Delsarte–Yudin bounds for 124 particles on the sphere S³ with the exponential repulsion exp(−6r)

N = 124 classical particles lie on the unit sphere in ℝ⁴, and r is the chord between two. The energy E sums exp(−6r) over all 7626 pairs, and E₀ is its minimum.

Bounds are rounded outwards (lower ones down, upper ones up). Gaps come from the printed bounds, and shares of the gap are rounded so that they add up.

Write exp(−6r) as f(t), with t = x·y = 1 − r²/2. The zonal polynomials of S³ are P₁ = t, P₂ = (4t² − 1)/3, P₃ = 2t³ − t, P₄ = (16t⁴ − 12t² + 1)/5, P₅ = (16t⁵ − 16t³ + 3t)/3, P₆ = (64t⁶ − 80t⁴ + 24t² − 1)/7, … By the addition theorem, each structure factor S_k = 1 + (1/62) Σ_pairs P_k(t) is a sum of squares. For h = Σ c_k P_k,
E = 7688 c₀ − 62 h(1) + Σ_pairs (f − h) + 62 Σ_(k≥1) c_k S_k,
so E₀ ≥ 7688 c₀ − 62 h(1) if h ≤ f and c₁, c₂, … ≥ 0.

Where should h touch f? The uniform moments are ⟨t^j⟩ = 0, 1/4, 0, 1/8, 0, 5/64, 0, 7/128, 0, … If S₁ to S_m vanished, a particle's 123 partners would have Σ t^j = 124⟨t^j⟩ − 1 = −1, 30, −1, 29/2, −1, 139/16, −1, 185/32, −1, … up to j = m. Rule m, the Gauss or Radau quadrature for these sums, puts w partners at each root t of a polynomial. As f's derivatives are nonnegative, its Hermite interpolant there is an h ≤ f. Each has c_k ≥ 0, and proves E₀ ≥ 62 Σ w f. The last column is the rule's own 1 + Σ w P_(m+1)(t), which no real configuration can make negative. The table skips some m, and its entries are calculated from the unrounded t and w.
m | polynomial | t (w) | f(t) | lower bound | S_(m+1)
1 | 123t + 1 | −0.008 (123) | 0.0001995 | 1.5 | −40
2 | (t + 1)(122t − 29) | −1 (24.43), 0.238 (98.57) | 6.144×10⁻⁶, 0.0006061 | 3.7 | −44
3 | 119t² + 3t − 29 | −0.506 (60.94), 0.481 (62.06) | 2.999×10⁻⁵, 0.002217 | 8.6 | −23
4 | (t + 1)(174t² − 52t − 29) | −1 (8.65), −0.285 (68.02), 0.584 (46.33) | 6.144×10⁻⁶, 6.639×10⁻⁵, 0.004204 | 12.3 | −25
5 | 110t³ + 6t² − 53t − 1 | −0.713 (30.17), −0.019 (60.86), 0.677 (31.98) | 1.504×10⁻⁵, 0.0001907, 0.008047 | 16.69 | −15
7 | 376t⁴ + 40t³ − 267t² − 15t + 21 | −0.815 (16.41), −0.329 (43.28), 0.272 (44.29), 0.765 (19.02) | 1.086×10⁻⁵, 5.643×10⁻⁵, 0.0007183, 0.01637 | 21.44 | −10
9 | 368t⁵ + 80t⁴ − 336t³ − 48t² + 57t + 3 | −0.873 (9.52), −0.527 (28.85), −0.051 (39.42), 0.431 (31.62), 0.803 (13.58) | 9.041×10⁻⁶, 2.797×10⁻⁵, 0.0001666, 0.001659, 0.02316 | 23.222 | −5.4
10 | (t + 1)(864t⁵ − 80t⁴ − 720t³ + 48t² + 108t − 3) | −1 (1.19), −0.789 (14.42), −0.422 (30.3), 0.028 (36.3), 0.467 (28.18), 0.810 (12.61) | 6.144×10⁻⁶, 1.177×10⁻⁵, 4.031×10⁻⁵, 0.0002323, 0.002037, 0.02467 | 23.453 | −2.7
11 | 528t⁶ + 336t⁵ − 520t⁴ − 280t³ + 114t² + 42t − 3 | −0.926 (4.41), −0.705 (16.26), −0.358 (29.16), 0.063 (34.02), 0.479 (26.82), 0.811 (12.34) | 7.683×10⁻⁶, 1.541×10⁻⁵, 5.084×10⁻⁵, 0.0002705, 0.002185, 0.02509 | 23.503 | 4.6
At m = 12, the rule has a root outside (−1, 1). Rule 11 has S₁₃ = 9.6, S₁₄ = −3.8, S₁₅ = −4.2, S₁₆ = 2.8, S₁₇ = 0.10.

For an explicit h of degree 5, round the nodes to −0.7, −0.7, 0, 0, 0.7, 0.7 (doubled where h is tangent). Calculated unrounded and shown to 6 decimals, f's divided differences are
order 0: 0.000016, 0.000016, 0.000206, 0.000206, 0.009585, 0.009585
order 1: 0.000051, 0.000273, 0.000876, 0.013398, 0.074243
order 2: 0.000317, 0.000862, 0.017888, 0.086923
order 3: 0.000779, 0.012161, 0.098621
order 4: 0.00813, 0.061757
order 5: 0.038305
h = 0.000016 + 0.000051(t + 0.7) + 0.000317(t + 0.7)² + 0.000779(t + 0.7)²t + 0.00813(t + 0.7)²t² + 0.038305(t + 0.7)²t²(t − 0.7)
= 0.000206 + 0.000876t − 0.007747t² − 0.006608t³ + 0.034943t⁴ + 0.038305t⁵
= 0.002638 + 0.009542 P₁ + 0.013845 P₂ + 0.015848 P₃ + 0.01092 P₄ + 0.007182 P₅.
Here f − h = (t + 0.7)²t²(t − 0.7)² f⁽⁶⁾(ξ)/720 ≥ 0, h(1) = 0.059975 and E₀ ≥ 16.5.

Rule 11 violates S₁₄ ≥ 0. Linear programs go further, with h ≤ f proved in interval arithmetic.
degree | k > 11 held at S_k ≈ 0 | nearest shells t (w) with w ≥ 0.01, uncertified | lower bound | next S_k ≤ −0.002 (k ≤ 32) | seconds
14 | 14 | 0.069 (33.4), 0.48 (26.62), 0.812 (12.31) | 23.507 | S₁₅ = −7.2 | 0.04
15 | 14, 15 | 0.104 (28.55), 0.486 (25.75), 0.812 (12.22) | 23.519 | S₁₆ = −5.2 | 0.06
16 | 14, 15, 16 | 0.175 (19.18), 0.494 (24.32), 0.813 (12.12) | 23.5309 | S₁₇ = −4.5 | 0.05
17 | 14, 15, 16, 17 | 0.271 (13.58), 0.506 (21.73), 0.813 (12.01) | 23.5417 | S₁₈ = −2.5 | 0.07
32 | 14, 15, 16, 17, 18, 19, 22, 23, 27, 28 | 0.343 (13.17), 0.519 (18.44), 0.814 (11.93) | 23.5481 | – | 0.1

The best of 1000 numerical descents has, numerically, 64 kinds of site, with t from −1 to 0.870. Its verified energy gives 23.5481 ≤ E₀ ≤ 23.6217. Random positions average 42.95, so the correlation energy (the amount that the upper bound saves) is 19.33. Relative to the correlation energy, the gap is 114% at degree 1, 103% at 2, 78% at 3, 59% at 4, 36% at 5, 11% at 7, 2.1% at 9, 0.87% at 10, 0.61% at 11, 0.59% at 14, 0.53% at 15, 0.47% at 16, 0.41% at 17 and 0.38% at 32.

Of the remaining gap of 0.0736, Σ (f − h) supplies 47.2% (all shares are uncertified, and from unrounded values). Here the trial's pairs are assigned to the relaxed optimum's nearest shell in t, for the first 7 of 11:
r | partners, relaxed | partners, trial | share of gap
0.611 | 11.9 | 12.18 | 43.8%
0.980 | 18.4 | 19.47 | 2.9%
1.147 | 13.2 | 12.92 | 0.2%
1.367 | 14.9 | 8 | under 0.1%
1.426 | 15.9 | 22.44 | under 0.1%
1.583 | 10.5 | 11.98 | under 0.1%
1.693 | 14.3 | 8.03 | under 0.1%
The S_k supply 52.8%, with 17.8% from those that the next table leaves out. Forbidding P_k at degree 32 adds the last column to the relative gap. A 0 means zero within the solvers' tolerance.
k | c_k | relaxed S_k | trial S_k | share of gap | loss
1 | 0.0147 | 0 | 1.0×10⁻⁵ | under 0.1% | 120%
2 | 0.0243 | 0 | 0.00042 | 0.9% | 109%
9 | 0.00434 | 0 | 0.013 | 4.8% | 4.4%
10 | 0.00178 | 0 | 0.11 | 16.2% | 0.89%
11 | 0.000456 | 0 | 0.25 | 9.5% | 0.092%
12 | 0 | 7.8 | 7.5 | 0% | 0
13 | 0 | 1.7 | 1.0 | 0% | 0
14 | 0.000154 | 0 | 0.28 | 3.6% | 0.12%

No slack term can exceed the gap, so a ground state has every r ≥ 0.27 (by interval bounds on the last f − h; the trial's least is 0.510) and S₁ ≤ 0.0736/(62c₁) ≤ 0.081, or |Σx| ≤ 3.2.